Conditions for an energy difference from 2-RDM bounds: 6 electrons in 6 orbitals of acrolein with its C2–H7 bond stretched to 1.45 Å

Acrolein (C₃H₄O, SMILES C=CC=O, with its heavy atoms numbered from the left), with its C2–H7 bond stretched from 1.08 to 1.45 Å. Bond lengths in Å: C1–C2 1.33; C2–C3 1.46. We keep 6 electrons in 6 localized RHF/6-31G* orbitals, and freeze the other 24. Filled in the mean field: 1 = σ(C2–C3), 2 = σ(C2–H7), 3 = π(C1–C2). Empty: 4 = σ*(C2–H7), 5 = π*(C1–C2), 6 = σ*(C2–C3).

H = Σ h_pq E_pq + ½ Σ (pq|rs)(E_pq E_rs − δ_qr E_ps), where E_pq = a_p†a_q + b_p†b_q, and a and b annihilate up and down electrons. Our bounds are for this finite model, defined by these rounded integrals, with h_pq = h_qp, (pq|rs) = (qp|rs) = (rs|pq) and all others zero. Repulsion integrals under 10 were replaced by their mean field. All energies are in millihartree.
h11 = −3061, h22 = −2540, h33 = −2294, h44 = −2072, h55 = −2010, h66 = −1949, h12 = −113, h14 = −28, h16 = −253, h24 = −379, h26 = −49, h35 = 388, h46 = −10
(11|11) = 741, (11|22) = 373, (11|33) = 391, (11|44) = 392, (11|55) = 393, (11|66) = 659, (22|22) = 582, (22|33) = 341, (22|44) = 566, (22|55) = 355, (22|66) = 374, (33|33) = 445, (33|44) = 351, (33|55) = 458, (33|66) = 384, (44|44) = 594, (44|55) = 367, (44|66) = 395, (55|55) = 501, (55|66) = 390, (66|66) = 642
(12|12) = 15, (13|13) = 25, (14|14) = 19, (15|15) = 23, (16|16) = 149, (23|23) = 14, (24|24) = 163, (25|25) = 19, (26|26) = 17, (34|34) = 11, (35|35) = 131, (36|36) = 14, (45|45) = 16, (46|46) = 21, (56|56) = 18
(11|14) = −18, (11|24) = 110, (11|26) = 32, (11|35) = −115, (22|12) = 23, (22|14) = 30, (22|16) = 73, (22|24) = 10, (22|35) = −92, (33|16) = 64, (33|24) = 87, (33|35) = −13, (33|46) = −21, (44|12) = 17, (44|14) = 24, (44|16) = 85, (44|35) = −96, (55|16) = 80, (55|24) = 97, (55|46) = −19, (66|14) = −16, (66|24) = 113, (66|26) = 24, (66|35) = −108
(12|14) = 14, (12|16) = 16, (12|24) = 14, (12|26) = 10, (12|35) = −12, (12|46) = 11, (13|15) = −22, (13|25) = −10, (13|36) = 12, (13|56) = −18, (14|46) = 15, (15|25) = 12, (15|36) = −14, (15|56) = 19, (16|24) = 41, (16|35) = −37, (16|46) = −14, (23|25) = −15, (23|34) = 11, (23|45) = −13, (24|35) = −40, (24|46) = −11, (25|34) = −12, (25|45) = 16, (26|46) = 16, (34|45) = −13, (36|56) = −14

Let Δ be the energy of the lowest doublet with 5 electrons less that of the lowest singlet with 6, which is an ionization energy within these orbitals. The difference of two lower bounds only estimates Δ. A rigorous window takes each lower bound against the other state's upper bound, so its width is the sum of the two gaps. Which conditions narrow it? The variational 2-RDM (two-electron reduced density matrix) lower bound, or bootstrap, is a semidefinite program. Its unknowns are the one- and two-body moments (expectation values), and it minimizes ⟨H⟩ under conditions that the true state meets. The moments that it finds, the minimizer, need not be those of any state. They can be taken real, and averaged over spin rotations and the changes of orbitals' signs that leave H unchanged. For an open shell, averaging over rotations makes the program smaller but the bound weaker. We start with the sum rules ⟨N⟩ = 6, ⟨E_pq N⟩ = 6⟨E_pq⟩ and ⟨S²⟩ = 0 for the singlet, or ⟨N⟩ = 5, ⟨E_pq N⟩ = 5⟨E_pq⟩ and ⟨S²⟩ = ¾ for the doublet, and with ⟨O†O⟩ ≥ 0 for every O that removes two electrons (the P condition), adds two (Q) or moves one (G). At each step we try further conditions, going on to larger ones, up to a limit, if none gains much. We shortlist them by their results, and from that list keep for both states the cheapest that narrows the window at least nine tenths as much as the best. Where a cost differs between the states we give the larger.

For orbital 1, say, α1 = a1†a1, β1 = b1†b1, α1′ = 1 − α1, n1 = E11, m1 = 2 − n1, q1 = n1 − 1, S1 is its spin, and z1, s1 and d1 project on zero, single and double occupation. Numbers are computed in floating point unless they are called proved. Proved bounds are rounded outwards. Unproved energies and gains can be off by 1 in their last digit, as we round them so that they add up. Working uses the printed numbers, an expectation value given without working uses the unrounded moments, and a 0 may be a small number rounded.

The upper bounds come from trial states. Their main configurations are given as the number of electrons in each orbital, with their weights rounded down.
With 6 electrons, the lowest singlet eigenvector is at −9777.539, with 222000 93.6%, 220020 3.0%, 202200 2.0%, 022002 0.44%, 211110 0.32%, 121011 0.13%.
With 5 electrons, the lowest doublet eigenvector is at −9346.286, with 221000 95.1%, 211100 1.8%, 201200 1.6%, 021002 0.42%, 121001 0.32%, 210110 0.20%.
They put Δ at 431.253.

Step 1. P, Q and G leave gaps of 5.001 and 6.150. So the difference of the two lower bounds has an error of −1.149, and the window on Δ has width 11.151.

We look at the singlet. We show a few of the moments, rounded, in units of 10⁻⁴. We mostly pick ones that differ a lot from the trial state's, or that a test below depends on.
moment | meaning | trial state | minimizer
m2m3 | holes in σ(C2–H7) times holes in π(C1–C2) | 67 | 202
m2n5 | holes in σ(C2–H7) times electrons in π*(C1–C2) | 73 | 207
m3n4 | holes in π(C1–C2) times electrons in σ*(C2–H7) | 68 | 199
m3n5 | holes in π(C1–C2) times electrons in π*(C1–C2) | 1322 | 1472
n4n5 | electrons in σ*(C2–H7) times electrons in π*(C1–C2) | 67 | 201
E53² | a pair from π(C1–C2) to π*(C1–C2) | −3502 | −3665
E61² | a pair from σ(C2–C3) to σ*(C2–C3) | −1371 | −1519
Against the trial state, the minimizer changes the terms of H that move no electrons by +5.61. Among the others, it saves most on moving a pair from σ(C2–C3) to σ*(C2–C3) (−2.21), then a pair from π(C1–C2) to π*(C1–C2) (−2.13), then a pair from σ(C2–H7) to σ*(C2–H7) (−1.54).
With K = n4 + n5 + n6 electrons excited, ⟨K(K − 1)⟩/⟨K⟩ would be 1 for double excitations alone. It is 1.08 in the trial state and 1.49 in the minimizer, whose excitations come in larger bunches.

To find the numbered tests, we scan thousands of simple inequalities at the minimizer, and pick a few that it breaks, favouring short ones with a large estimated gain. For contrast, we sometimes add one that it meets.

Erdahl's T1 condition is ⟨O†O + OO†⟩ ≥ 0 for any sum O of products of three annihilators. The three-body terms cancel.
(1) This tests the amplitude for moving two electrons from π(C1–C2) and σ*(C2–H7) to σ(C2–H7) and π*(C1–C2) with the T1 operators u = a2b3a5, v = b2a3a5 and w = a3b3a4, writing (u,v) for ⟨u†v + vu†⟩.
(u,u) = ⟨α2β3α5 + α2′β3′α5′⟩ = ⟨½ n5 + ¼ m2m3 − ¼ m2n5 − ¼ m3n5 − ⅓ S2·S3 + ⅓ S2·S5 − ⅓ S3·S5⟩ = ½(743) + ¼(202) − ¼(207) − ¼(1472) − ⅓(−7) + ⅓(7) − ⅓(−6) ≈ 8.9
(v,v) = ⟨β2α3α5 + β2′α3′α5′⟩ = ⟨½ n5 + ¼ m2m3 − ¼ m2n5 − ¼ m3n5 − ⅓ S2·S3 − ⅓ S2·S5 + ⅓ S3·S5⟩ = ½(743) + ¼(202) − ¼(207) − ¼(1472) − ⅓(−7) − ⅓(7) + ⅓(−6) = 0.25
(w,w) = ⟨α3β3α4 + α3′β3′α4′⟩ = ⟨½ n4 + z3 − ½ m3n4⟩ = ½(501) + 364 − ½(199) = 515
(u,v) = ⟨−a2†b3†b2a3⟩ = ⟨⅔ S2·S3⟩ = ⅔(−7) ≈ −4.7
(u,w) = ⟨a2†a5†a4a3⟩ = ⟨⅙ E23E54 − ⅙ E53E24⟩ = ⅙(491) − ⅙(−286) = 129.5
(v,w) = ⟨−a5†b2†b3a4⟩ = ⟨−⅓ E23E54 − ⅙ E53E24⟩ = −⅓(491) − ⅙(−286) = −116
For O = 2u − 2v − w, (O,O) = 4(8.9) + 4(0.25) + 515 − 8(−4.7) − 4(129.5) + 4(−116) ≈ −393, which is impossible. The trial state gives 79. Mixing in 393/472 ≈ 83% of the trial state would repair it, so alone it can close at most that much of the gap.

We look at the doublet.
moment | meaning | trial state | minimizer
d4 | σ*(C2–H7) doubly occupied | 173 | 188
m2 | holes in σ(C2–H7) | 579 | 738
m2n4 | holes in σ(C2–H7) times electrons in σ*(C2–H7) | 902 | 1037
S3·S4 | spin correlation of π(C1–C2) and σ*(C2–H7) | 35 | 96
E42E53 | electrons from σ(C2–H7) to σ*(C2–H7) and from π(C1–C2) to π*(C1–C2) | 564 | 753
Against the trial state, the minimizer changes the terms of H that move no electrons by +6.72. Among the others, it saves most on moving two electrons from σ(C2–H7) and π(C1–C2) to σ*(C2–H7) and π*(C1–C2) (−1.80), then two electrons from σ(C2–C3) and π(C1–C2) to π*(C1–C2) and σ*(C2–C3) (−1.49), then a pair from σ(C2–H7) to σ*(C2–H7) (−1.42).

(2) The spin of π(C1–C2) can couple to σ*(C2–H7) only while that holds one electron, and S3·S4 is −¾ in a singlet and ¼ in a triplet. So S3·S4 ≤ ¼ s4.
⟨¼ s4 − S3·S4⟩ = ¼(231) − 96 ≈ −38, which is impossible. The trial state gives 19.6.

(3) X = m2 − n4, or 2 less the electrons in σ(C2–H7) and σ*(C2–H7), takes integer values, so X² ≥ X.
⟨X⟩ = ⟨m2 − n4⟩ = 738 − 608 = 130
⟨X²⟩ = ⟨m2 + n4 + 2 z2 + 2 d4 − 2 m2n4⟩ = 738 + 608 + 2(202) + 2(188) − 2(1037) = 52
⟨½X(X − 1)⟩ = ½(52) − ½(130) = −39, which is impossible. The trial state gives 12.

T2 is like T1, but for products of a creator followed by two annihilators. T2′ extends T2 by letting each of its two squares add its own single annihilators, on any of the same orbitals, to O. Braces limit O to some orbitals. Three sets in braces give the orbitals for each of O's three factors. Doublet or quartet limits O to that spin. We can ask that a few orbitals have a positive reduced density matrix, with only the electron numbers and spins that the other orbitals can complete. Its higher moments are new unknowns, shared with any other condition on those orbitals.
A condition's cost is its number of Lagrange multipliers: one for an equation or inequality, and r(r + 1)/2 for each spin block with r rows, which makes 2034 for P, Q and G. Its gain is the rise in the bound when we add it and solve again.
To search for good orbitals for a type of condition, we estimate the gains of many choices for one state, solve with up to three of the most promising, and list the best for that state. Other candidates may just take the orbitals of a numbered test. In all we solve with 16 conditions, and list 11.
condition | cost | singlet's gain | doublet's gain | error | width
(1) alone | 1 | 0.429 | 0.000 | −1.578 | 10.722
density matrix of {3,4} | 15 | 0.000 | 0.079 | −1.070 | 11.072
(3) for every choice of orbitals | 15 | 0.000 | 0.302 | −0.847 | 10.849
density matrix of {2,4} | 15 | 0.001 | 0.302 | −0.848 | 10.848
(2) for every choice of orbitals | 30 | 0.044 | 0.082 | −1.111 | 11.025
T2′ on {1,3} | 81 | 0.000 | 0.020 | −1.129 | 11.131
density matrix of {2,3,4} | 105 | 0.151 | 1.044 | −0.256 | 9.956
quartet T1 | 210 | 0.199 | 0.304 | −1.044 | 10.648
T1 on {2,3,4,5} | 220 | 1.499 | 1.193 | −1.455 | 8.459
T2 on {2,4,5}†{2,3}{3,4} | 276 | 0.770 | 0.457 | −1.462 | 9.924
doublet T1 on {2,3}{4,5}{1,2,3,4,5} | 300 | 1.754 | 0.872 | −2.031 | 8.525
We keep T1 on {2,3,4,5}, and the gaps become 3.502 and 4.957. The window is narrower, but the two errors cancel less well than before.

Step 2. The doublet has the larger gap.
moment | meaning | trial state | minimizer
d6 | σ*(C2–C3) doubly occupied | 45 | 59
m1m2 | holes in σ(C2–C3) times holes in σ(C2–H7) | 23 | 144
S2·S3 | spin correlation of σ(C2–H7) and π(C1–C2) | −48 | −90
S3·S6 | spin correlation of π(C1–C2) and σ*(C2–C3) | 6 | 27
E61² | a pair from σ(C2–C3) to σ*(C2–C3) | −1327 | −1433

The negative eigenvalues of the whole T1 matrix, over spin orbitals, add up to −619 in those units, with most weight on products of the orbitals 126 (9%), 146 (8%), 136 (8%) and 335 (7%). Those of T2 add up to −3375, led by 2†16 (4%), 5†16 (4%), 1†12 (3%) and 3†16 (3%).

(4) An orbital that is empty or doubly occupied acts as a spin ½ (Anderson's pseudospin), which adding a pair flips. W = ¼[(n1 − 1)(n3 − 1) − (E13² + E31²)] is a product of the pseudospins of σ(C2–C3) and π(C1–C2). It is ¼ or −¾ if neither is singly occupied, and otherwise 0. So W ≤ ¼(1 − s3).
⟨¼(1 − s3) − W⟩ = ⟨¼ − ¼ q3 − ¼ s3 + ¼ m1q3 + ½ E31²⟩ = 2500 − ¼(−9) − ¼(9944) + ¼(−12) + ½(−12) = 7.25, so it holds. The trial state gives 13.2.

(5) W = S1·S6 − 3 S3·S6 vanishes unless σ*(C2–C3) has an unpaired electron. If only orbital 1 has one too, W ≥ −¾, and if only 3 has, W ≥ −¾. If both have, W is −½ in the quartet and ½ ± ½√13 in the doublets. So, rounding down, W ≥ −(11/8) s6.
⟨(11/8) s6 + S1·S6 − 3 S3·S6⟩ = (11/8)(48) + (−29) − 3(27) = −44, which is impossible. The trial state gives 17.7.

(6) This tests the spins and occupations of σ(C2–C3), π(C1–C2) and σ*(C2–C3) with the T1 operators u = a1a3b6, v = a1b3a6 and w = a1a5b6.
(u,u) = ⟨α1α3β6 + α1′α3′β6′⟩ = ⟨¼ m1 + ¼ n6 − ¼ m1q3 − ¼ m1n6 + ¼ q3n6 + ⅓ S1·S3 − ⅓ S1·S6 − ⅓ S3·S6⟩ = 8
(v,v) = ⟨α1β3α6 + α1′β3′α6′⟩ = ⟨¼ m1 + ¼ n6 − ¼ m1q3 − ¼ m1n6 + ¼ q3n6 − ⅓ S1·S3 + ⅓ S1·S6 − ⅓ S3·S6⟩ = 3
(w,w) = ⟨α1α5β6 + α1′α5′β6′⟩ = ⟨½ m1 − ¼ m1n5 − ¼ m1n6 + ¼ n5n6 + ⅓ S1·S5 − ⅓ S1·S6 − ⅓ S5·S6⟩ = 28
(u,v) = ⟨−a3†b6†b3a6⟩ = ⟨⅔ S3·S6⟩ = 18
(u,w) = ⟨−a5†a3α1′ + a5†a3β6⟩ = ⟨−⅙ E53m1 + ⅓ E53n6 − ⅙ E51E13 + ⅙ E63E56⟩ = 11
(v,w) = ⟨−a5†b6†b3a6⟩ = ⟨−⅙ E53n6 − ⅓ E63E56⟩ = −6
For O = 2u − 2v − w, (O,O) = 4(8) + 4(3) + 28 − 8(18) − 4(11) + 4(−6) = −140, which is impossible. The trial state gives 87.

We solve with 38 conditions, and list 11. From a long list like this one we also drop some at random, but never the best of all for that state.
condition | cost | singlet's gain | doublet's gain | error | width
(6) with any coefficients | 6 | 0.006 | 0.083 | −1.378 | 8.370
T1 on {1}{6}{3,5} | 13 | 0.030 | 0.097 | −1.388 | 8.332
density matrix of {1,3} | 15 | 0.000 | 0.000 | −1.455 | 8.459
T1 on {1}{1,5,6}{3,5,6} | 72 | 0.344 | 0.376 | −1.423 | 7.739
density matrix of {1,3,6} | 105 | 0.099 | 0.294 | −1.260 | 8.066
(5) for every choice of orbitals | 120 | 0.044 | 0.076 | −1.423 | 8.339
T2 on {1,6}†{1,6}{3,5} | 172 | 1.014 | 0.552 | −1.917 | 6.893
density matrix of {1,2,4,6} | 860 | 1.501 | 2.186 | −0.770 | 4.772
T1 on {1,3,4,5,6} | 875 | 1.199 | 0.928 | −1.726 | 6.332
T2′ on {1,2,4,6}†{1,4}{1,2,6} | 1588 | 0.793 | 1.004 | −1.244 | 6.662
density matrices of {1,2,4,6} and {1,3,5,6} | 1720 | 2.592 | 3.285 | −0.762 | 2.582
We keep the density matrices of {1,2,4,6} and {1,3,5,6}, and the gaps become 0.910 and 1.672.

Step 3. The doublet has the larger gap.
moment | meaning | trial state | minimizer
m2n5 | holes in σ(C2–H7) times electrons in π*(C1–C2) | 49 | 96
S2·S3 | spin correlation of σ(C2–H7) and π(C1–C2) | −48 | −63
S3·S4 | spin correlation of π(C1–C2) and σ*(C2–H7) | 35 | 48
E31E52 | electrons from σ(C2–C3) to π(C1–C2) and from σ(C2–H7) to π*(C1–C2) | 187 | 428
E52E43 | electrons from σ(C2–H7) to π*(C1–C2) and from π(C1–C2) to σ*(C2–H7) | −19 | 96

We solve with 15 conditions, and list 8.
condition | cost | singlet's gain | doublet's gain | error | width
quartet T1 | 210 | 0.026 | 0.043 | −0.745 | 2.513
doublet T1 on {4,5}{1,2,3,4}{1,2,3,5} | 528 | 0.274 | 0.120 | −0.916 | 2.188
T2′ on {2,3,5} | 606 | 0.002 | 0.000 | −0.764 | 2.580
T2′ on {2,3,4} | 606 | 0.000 | 0.031 | −0.731 | 2.551
T2 on {2,3,4,5}†{2,3,4}{2,4,5} | 1896 | 0.052 | 0.302 | −0.512 | 2.228
T2 on {2,3,4,5}†{2,3,4}{2,3,4,5} | 2130 | 0.053 | 0.317 | −0.498 | 2.212
all of T1 | 2695 | 0.422 | 0.580 | −0.604 | 1.580
T2′ on {2,3,4,5} | 2928 | 0.071 | 0.355 | −0.478 | 2.156
We keep all of T1, and the gaps become 0.488 and 1.092.

Step 4. The doublet has the larger gap.
moment | meaning | trial state | minimizer
m2 | holes in σ(C2–H7) | 579 | 615
q3 | excess electrons in π(C1–C2) | −20 | 1
S3·S4 | spin correlation of π(C1–C2) and σ*(C2–H7) | 35 | 45
E61² | a pair from σ(C2–C3) to σ*(C2–C3) | −1327 | −1346
E42E53 | electrons from σ(C2–H7) to σ*(C2–H7) and from π(C1–C2) to π*(C1–C2) | 564 | 683

We solve with 8 conditions, and list 5.
condition | cost | singlet's gain | doublet's gain | error | width
quartet T1 | 210 | 0.000 | 0.000 | −0.604 | 1.580
density matrices of {1,2,3}, {1,2,5}, {1,3,4} and {2,3,4} | 420 | 0.004 | 0.079 | −0.529 | 1.497
density matrix of {2,3,4,5} | 860 | 0.058 | 0.339 | −0.323 | 1.183
T2 on {1,2,3,4,5}†{2,3,4,5}{2,3,4,5} | 3705 | 0.004 | 0.135 | −0.473 | 1.441
T2′ on {3,4,5,6}†{1,2,3,4}{1,2,3,4,5} | 6706 | 0.190 | 0.502 | −0.292 | 0.888
We keep T2′ on {3,4,5,6}†{1,2,3,4}{1,2,3,4,5}, and the gaps become 0.298 and 0.590.

For comparison, P, Q and G would leave 0.736 and 2.235 with all of T1 at a cost of 2695, or 0.086 and 0.156 with all of T2′ at a cost of 30201.

For the member of the multiplet with Sz = S, which S₊ annihilates, instead of the average over rotations, P, Q and G alone would cost 5772 and leave an energy gap of 2.749 for the doublet.

For the conditions that we kept, the Lagrange multipliers write H as a constant plus terms with nonnegative expectation values (a sum-of-squares certificate, too long to print). Rounding them and the trial states, checking in exact arithmetic and rounding the result outwards proves −9777.838 ≤ E(singlet) ≤ −9777.539 and −9346.877 ≤ E(doublet) ≤ −9346.285.
So 430.662 ≤ Δ ≤ 431.553.